Chiral Rabi model with a Kerr term: which of two sectors lies lower

A doublet (σz = ±1, σ₊ = σ₋† = |↑⟩⟨↓|) couples to untruncated oscillators a and b. In units of a's quantum,
H = a†a + 1.25b†b + 2.5σz + 0.2a†²a² + 0.6(aσ₊ + a†σ₋) + 0.6(b†σ₊ + bσ₋).
E₁ is the lowest energy among the states that H connects to |0,0,↓⟩ (no quanta in a, none in b), and E₂ the same for |0,1,↓⟩. Enclose E₂ − E₁.

Bounds are rounded outwards (lower ones down, upper ones up), and pivots are rounded down. Gaps come from the printed numbers.

First sector. aσ₊ annihilates |0,0,↓⟩, and b†σ₊ and a†σ₋ alternately generate |0,0,↓⟩, |0,1,↑⟩, |1,1,↓⟩, |1,2,↑⟩, |2,2,↓⟩, …. In this chain d(n) = ⟨n|H|n⟩ and β(n) = ⟨n−1|H|n⟩², counting sites from 0.
|j,j,↓⟩: d(2j) = j + 1.25j − 2.5 + 0.2j(j−1) = 0.2j² + 2.05j − 2.5, β(2j) = 0.36j.
|j,j+1,↑⟩: d(2j+1) = j + 1.25(j+1) + 2.5 + 0.2j(j−1) = 0.2j² + 2.05j + 3.75, β(2j+1) = 0.36(j+1).
Thus d = −2.5, 3.75, −0.25, 6, 2.4, 8.65, 5.45, 11.7, … and β = 0, 0.36, 0.36, 0.72, 0.72, 1.08, 1.08, 1.44, ….

Second sector. aσ₊ annihilates |0,1,↓⟩, and b†σ₊ and a†σ₋ alternately generate |0,1,↓⟩, |0,2,↑⟩, |1,2,↓⟩, |1,3,↑⟩, |2,3,↓⟩, ….
|j,j+1,↓⟩: d(2j) = j + 1.25(j+1) − 2.5 + 0.2j(j−1) = 0.2j² + 2.05j − 1.25, β(2j) = 0.36j.
|j,j+2,↑⟩: d(2j+1) = j + 1.25(j+2) + 2.5 + 0.2j(j−1) = 0.2j² + 2.05j + 5, β(2j+1) = 0.36(j+2).
Thus d = −1.25, 5, 1, 7.25, 3.65, 9.9, 6.7, 12.95, … and β = 0, 0.72, 0.36, 1.08, 0.72, 1.44, 1.08, 1.8, ….

In the first sector, ψ = (20, −2, 1) has Σψ² = 405 and Σdψ² = −1000 + 15 − 0.25 = −985.25, and the links subtract 2(40√0.36 + 2√0.36) ≥ 50.4, so ⟨H⟩ ≤ (−985.25 − 50.4)/405 ≤ −2.557. For any weight q > 0, a link can lower the energy by at most qψ(n)² + (β/q)ψ(n−1)², by a completed square. So H ≥ diag R, with R(n) = d(n) − q(n) − β(n+1)/q(n+1) and q(0) = 0. In the second sector, q(2j) = 2j and q(2j+1) = 2(j+2) give
R(2j) = 0.2j² + 2.05j − 1.25 − 2j − 0.18 = 0.2j² + 0.05j − 1.43,
R(2j+1) = 0.2j² + 2.05j + 5 − 2(j+2) − 0.18 = 0.2j² + 0.05j + 0.82.
Beyond site 3, R(n) ≥ R(4) = −0.53 ≥ x = −1.368, so there the pivots of H − x, eliminated inwards by p(n) = d(n) − x − β(n+1)/p(n+1), are at least q(n). From q(4) = 4, rounding down:
p(3): 8.618 − 0.72/4 → 8.438
p(2): 2.368 − 1.08/8.438 → 2.24
p(1): 6.368 − 0.36/2.24 → 6.207
p(0): 0.118 − 0.72/6.207 → 0.002
All are positive, so E₂ ≥ −1.368 > −2.557 ≥ E₁.

Conversely, for E₂, ψ = (50, −7, 2) has Σψ² = 2553 and Σdψ² = −3125 + 245 + 4 = −2876, and the links subtract 2(350√0.72 + 14√0.36) ≥ 610.7, so ⟨H⟩ ≤ (−2876 − 610.7)/2553 ≤ −1.365. For E₁, q(2j) = 2j and q(2j+1) = 2(j+1) give
R(2j) = 0.2j² + 2.05j − 2.5 − 2j − 0.18 = 0.2j² + 0.05j − 2.68,
R(2j+1) = 0.2j² + 2.05j + 3.75 − 2(j+1) − 0.18 = 0.2j² + 0.05j + 1.57.
Beyond site 3, R(n) ≥ R(4) = −1.78 ≥ x = −2.56, and from q(4) = 4:
p(3): 8.56 − 0.72/4 → 8.38
p(2): 2.31 − 0.72/8.38 → 2.224
p(1): 6.31 − 0.36/2.224 → 6.148
p(0): 0.06 − 0.36/6.148 → 0.001
Hence 1.189 ≤ E₂ − E₁ ≤ −1.365 + 2.56 = 1.195.

With more digits, and the two gaps' sum relative to the splitting of about 1.19:
last site kept | E₁ | E₂ | both gaps/splitting | decided | time
1 | [−2.5588, −2.5570] | [−1.3664, −1.3631] | 0.0043 | yes | 7 ms
2 | [−2.55864, −2.55851] | [−1.36611, −1.36587] | 3.1e-4 | yes | 6 ms
3 | [−2.5585690, −2.5585677] | [−1.3660322, −1.3660286] | 4.1e-6 | yes | 6 ms
So 1.1925355 ≤ E₂ − E₁ ≤ 1.1925404 from the last row, against 1.25 without the coupling. The last row's upper states have ⟨a†a⟩ ≈ 6.93e-4, ⟨b†b⟩ ≈ 0.0101 and ⟨σz⟩ ≈ −0.981, against ⟨a†a⟩ ≈ 0.00133, ⟨b†b⟩ ≈ 1.02 and ⟨σz⟩ ≈ −0.963 (uncertified).

With the couplings scaled by λ:
λ | E₂ − E₁
0.25 | [1.24, 1.25]
0.5 | [1.23, 1.24]
0.75 | [1.21, 1.22]
1 | [1.19, 1.20]
1.25 | [1.16, 1.17]
1.5 | [1.12, 1.13]
2 | [1.02, 1.03]